Density-matrix conditions for the cation of pyridazine in the Pariser–Parr–Pople model

The neutral parent is C₄H₄N₂, with the SMILES c1ccnnc1. Its six heavy atoms, numbered in that order, have one π orbital each, and the six bonds are 1–2–3–4–5–6 and 1–6. The Hamiltonian is H = −t Σ hᵢⱼ + Σ εᵢnᵢ + U Σ nᵢ↑nᵢ↓ + Σ Vᵢⱼ(nᵢ − 1)(nⱼ − 1), where hᵢⱼ = Σσ (c†ᵢσ cⱼσ + h.c.) hops along a bond. Here t = 2.4 eV and U = 11.13 eV. The site energy εᵢ is −2 eV on nitrogens 4 and 5, and 0 elsewhere. The geometry is idealized as flat, with bonds of 1.4 Å and regular rings. The last sum has each pair of atoms once. At r Å apart, Vᵢⱼ is the Mataga–Nishimoto form U/(1 + Ur/14.4) rounded to 0.01 eV, which at the shortest distances gives 5.35 eV at 1.40 Å, 3.87 eV at 2.425 Å and 3.52 eV at 2.80 Å.

We bound E₀, the lowest energy of this finite lattice model with five π electrons and any spin, by minimizing ⟨H⟩ under conditions that every two-electron density matrix obeys. The dual solutions are verified in interval arithmetic.

Bounds are rounded outwards (lower ones down, upper ones up). Gaps, gains and their percentages come from the printed numbers.

The Hückel levels are −5.802, −3.145, −2.861, 1.289, 2.147 and 4.372 eV, so five free electrons leave an open shell, with one in the orbital at −2.861 eV. The best determinant found gives E₀ ≤ −14.949 eV and a Lanczos vector of spin 1/2 over 300 determinants gives E₀ ≤ −16.101 eV, a correlation energy of 1.152 eV.

Averaged over spin rotations and the symmetry (1↔2, 3↔6, 4↔5), the one- and two-electron density matrices have 201 distinct entries, which fix ⟨H⟩ and are tied by ⟨Σnᵢ⟩ = 5 and ⟨c†c(Σnᵢ − 5)⟩ = 0. Condition D asks for ⟨A†A⟩ ≥ 0 for every combination A of products cc, which gives blocks of 21 singlet and 15 triplet pairs. Alone, it lets all 10 electron pairs take the ground state of two electrons with the one-body terms divided by 4, after the products of charges are expanded. That energy is at least −9.5789 eV for a singlet and −9.3783 eV for a triplet, so E₀ ≥ 65.88 + 10×(−9.5789) = −29.9090 eV. This puts 3.51 electrons in one orbital.

Q does the same for c†c†, and G for c†c less a constant, with 36 charge and 36 spin operators. T1 and T2 ask for ⟨A†A + AA†⟩ ≥ 0 with A made of ccc or of c†cc, in which three-electron terms cancel; T2 has 216 spin-½ and 90 spin-3/2 operators. Symmetry splits the blocks further.

conditions | largest block | seconds | E₀ ≥ | gap/correlation energy
DQ | 12 | 0.1 | −18.093 | 173%
DG | 18 | 0.3 | −16.803 | 61%
DQG | 18 | 0.3 | −16.570 | 41%
DQG + T1 | 35 | 0.6 | −16.338 | 21%
DQG + T2 terms within a bond | 21 | 0.4 | −16.570 | 41%
DQG + T2 terms on any two atoms | 48 | 0.5 | −16.526 | 37%
DQG + T1 + T2 | 108 | 2.7 | −16.228 | 11%
DQG at Sᶻ = ½, without the spin average | 36 | 2.0 | −16.374 | 24%

The optima found violate the missing conditions by these lowest eigenvalues, for A with a unit vector of coefficients over distinct products of spin orbitals.

optimum | Q (singlet, triplet) | G (charge, spin) | T1 (spin ½, 3/2) | T2 (spin ½, 3/2)
D | −1.3, −1.3 | −2.7, −5.3 | −1.5, −1.5 | −5.3, −5.3
DQ | imposed | −0.38, −0.12 | −0.19, −0.064 | −0.44, −0.19
DG | −0.17, ≥ 0 | imposed | −0.19, −0.014 | −0.19, −0.031
DQG | imposed | imposed | −0.046, −0.015 | −0.033, −0.030
DQG + T1 | imposed | imposed | imposed | −0.010, −0.012

A most violated T2 operator at the DQG optimum has 4%, 51% and 45% of its weight on one, two and three atoms. Of the 0.342 eV that T1 and T2 gain together, T1 alone brings 68% and T2 within bonds 0%. Taking one block out of DQG lowers its unrounded bound (in eV) by 1.372 for G's charge block, 0.447 for D's singlets, 0.333 for G's spin block, 0.233 for Q's singlets and 0.117 for D's triplets, and by under 0.001 for Q's triplets. Some of the uncertified optimal moments compare with the symmetry-averaged trial state's as follows.

moment | DQ | DQG | all five | trial state
⟨n₁⟩ | 0.801 | 0.823 | 0.833 | 0.853
⟨n₃⟩ | 0.771 | 0.724 | 0.703 | 0.674
⟨n₄⟩ | 0.928 | 0.953 | 0.963 | 0.973
⟨n₁↑n₁↓⟩ | 0.047 | 0.082 | 0.101 | 0.115
⟨n₃↑n₃↓⟩ | 0.034 | 0.039 | 0.045 | 0.040
⟨n₄↑n₄↓⟩ | 0.081 | 0.124 | 0.142 | 0.154
⟨h₁₂⟩ | 1.031 | 1.191 | 1.270 | 1.368
⟨h₁₆⟩ | 0.946 | 0.993 | 0.986 | 0.974
⟨h₃₄⟩ | 0.948 | 0.968 | 0.931 | 0.869
⟨h₄₅⟩ | 1.036 | 1.254 | 1.343 | 1.449
⟨S₁·S₂⟩ | −0.241 | −0.252 | −0.258 | −0.289
⟨S₁·S₆⟩ | −0.207 | −0.164 | −0.140 | −0.123
⟨S₃·S₄⟩ | −0.238 | −0.174 | −0.136 | −0.095
⟨S₄·S₅⟩ | −0.301 | −0.307 | −0.318 | −0.352
natural occupation 2 | 1.447 | 1.651 | 1.753 | 1.890
natural occupation 3 | 1.310 | 1.188 | 1.123 | 1.013
natural occupation 4 | 0.192 | 0.111 | 0.095 | 0.089

As the electron number N varies, the first three rungs give these lower bounds.

N | best determinant | trial spin | E₀ ≤ | DQ | DG | DQG | last gap/correlation energy
4 | −10.371 | 1 | −11.040 | −12.485 | −11.463 | −11.375 | 50%
5 | −14.949 | 1/2 | −16.101 | −18.093 | −16.803 | −16.570 | 41%
6 | −14.465 | 0 | −15.942 | −17.603 | −16.268 | −16.181 | 16%
7 | −5.303 | 1/2 | −6.399 | −8.316 | −7.500 | −6.813 | 38%
8 | 9.345 | 1 | 8.584 | 7.095 | 7.191 | 8.229 | 47%